Infinite repulsion and resonating singlets on a graph of seven sites and ten bonds

N electrons, at most one to a site, have the one-particle Hamiltonian T for each spin. Enclose the lowest eigenvalue E₀ for
  (a) T = (−c₁†c₂ − c₁†c₃ − c₂†c₃ − c₂†c₄ − c₂†c₅ − c₂†c₆ − c₄†c₅ − c₄†c₆ − c₄†c₇ − c₅†c₆ + h.c.) − 2c₂†c₂ − 2c₄†c₄; N = 6
  (b) T = (−c₁†c₂ − 2c₁†c₃ − 2c₂†c₃ − c₂†c₄ − 2c₂†c₅ − 2c₂†c₆ − 2c₄†c₅ − 2c₄†c₆ − 2c₄†c₇ − 4c₅†c₆ + h.c.) − c₁†c₁ − 2c₂†c₂ − 6c₃†c₃ − 2c₄†c₄ − 7c₅†c₅ − 6c₆†c₆ − 6c₇†c₇; N = 6
  (c) T = (−c₁†c₂ − c₁†c₃ − c₂†c₃ − 2c₂†c₄ − 2c₂†c₅ − 2c₂†c₆ − c₄†c₅ − c₄†c₆ − c₄†c₇ − c₅†c₆ + h.c.) − 8c₂†c₂ − 2c₄†c₄; N = 6
  (d) T = (−c₁†c₂ − c₁†c₃ − c₂†c₃ − c₂†c₄ − c₂†c₅ − c₂†c₆ − c₄†c₅ − c₄†c₆ − c₄†c₇ − c₅†c₆ + h.c.) + c₁†c₁ − c₂†c₂ − c₄†c₄ + c₇†c₇; N = 6

Bounds are rounded outwards (lower ones down, upper ones up). Percentages come from the rounded numbers as printed.

(a) Let P remove double occupancy, so that the Hamiltonian is H = PTP, summed over spins. For b = Σ vᵢcᵢ, the positive operator bPb†, summed over spins, acts as 2Σ vᵢ²(1 − nᵢ) minus the cross terms of b†b (Brandt and Giesekus). With b = c₁ + c₂ + c₃, c₂ + c₄ + c₅ + c₆, c₄ + c₇, the vᵢ² add to (1, 2, 1, 2, 1, 1, 1), and
  H = Σ bPb† − 18 + 2n₁ + 2n₂ + 2n₃ + 2n₄ + 2n₅ + 2n₆ + 2n₇.
Filling the six sites with the smallest coefficients gives E₀ ≥ −18 + 12 = −6.

Apply every b† of both spins to the vacuum, and then P. Each Pb† annihilates the result, since Pb†P = Pb† and b†² = 0. Up to a common factor, each b†↑b†↓ places one singlet (i,j) = (c†ᵢ↑c†ⱼ↓ + c†ⱼ↑c†ᵢ↓)/√2 with amplitude vᵢvⱼ. Two coverings of the same sites form loops together, and overlap by (−½)^(N/2 − loops). Each row collects the coverings with the same empty sites:
empty sites | state | squared norm
1 | (2,3)(4,7)(5,6) | 1
2 | (1,3)(4,7)(5,6) | 1
3 | (1,2)(4,7)(5,6) | 1
5 | (1,3)(2,6)(4,7) | 1
6 | (1,3)(2,5)(4,7) | 1
This state is not zero, the squares vanish on it, and it leaves only the costliest sites empty. The bounds meet, so E₀ = −6.

(b) With b = c₁ + c₂ + 2c₃, c₂ + c₄ + 2c₅ + 2c₆, c₄ + 2c₇, the vᵢ² add to (1, 2, 4, 2, 4, 4, 4), and
  H = Σ bPb† − 42 + n₁ + 2n₂ + 2n₃ + 2n₄ + n₅ + 2n₆ + 2n₇.
Filling the six sites with the smallest coefficients gives E₀ ≥ −42 + 10 = −32.

The projected product has the parts
empty sites | state | squared norm
1 | 16(2,3)(4,7)(5,6) | 256
2 | 16(1,3)(4,7)(5,6) | 256
3 | 8(1,2)(4,7)(5,6) | 64
5 | 8(1,3)(2,6)(4,7) | 64
6 | 8(1,3)(2,5)(4,7) | 64
The squares vanish on this state. Its energy is the rest of H with every nᵢ = 1, less the empty sites' coefficients averaged by these norms: ⟨H⟩ = −30 − (320 + 384·2)/704 = −347/11 ≤ −31.5454.

Hence −32 ≤ E₀ ≤ −31.5454, a gap of 18% of the trial energy's depth below the best single configuration (at −29). Numerically (uncertified) E₀ ≈ −31.6072, so the lower bound has 86% of the slack.

(c) With b = c₁ + c₂ + c₃, 2c₂ + c₄ + c₅ + c₆, c₄ + c₇, the vᵢ² add to (1, 5, 1, 2, 1, 1, 1), and
  H = Σ bPb† − 24 + 2n₁ + 2n₂ + 2n₃ + 2n₄ + 2n₅ + 2n₆ + 2n₇.
Filling the six sites with the smallest coefficients gives E₀ ≥ −24 + 12 = −12.

The projected product has the parts
empty sites | state | squared norm
1 | (2,3)(4,7)(5,6) | 1
2 | (1,3)(4,7)(5,6) | 1
3 | (1,2)(4,7)(5,6) | 1
5 | 2(1,3)(2,6)(4,7) | 4
6 | 2(1,3)(2,5)(4,7) | 4
This state is not zero, the squares vanish on it, and it leaves only the costliest sites empty. The bounds meet, so E₀ = −12.

(d) With b = c₁ + c₂ + c₃, c₂ + c₄ + c₅ + c₆, c₄ + c₇, the vᵢ² add to (1, 2, 1, 2, 1, 1, 1), and
  H = Σ bPb† − 18 + 3n₁ + 3n₂ + 2n₃ + 3n₄ + 2n₅ + 2n₆ + 3n₇.
Filling the six sites with the smallest coefficients gives E₀ ≥ −18 + 15 = −3.

The projected product has the parts
empty sites | state | squared norm
1 | (2,3)(4,7)(5,6) | 1
2 | (1,3)(4,7)(5,6) | 1
3 | (1,2)(4,7)(5,6) | 1
5 | (1,3)(2,6)(4,7) | 1
6 | (1,3)(2,5)(4,7) | 1
So ⟨H⟩ = 0 − (2·3 + 3·2)/5 = −12/5 = −2.4.

Hence −3 ≤ E₀ ≤ −2.4, a gap of 43% of the trial energy's depth below the best single configuration (at −1). Numerically E₀ ≈ −2.5213, so the lower bound has 80% of the slack.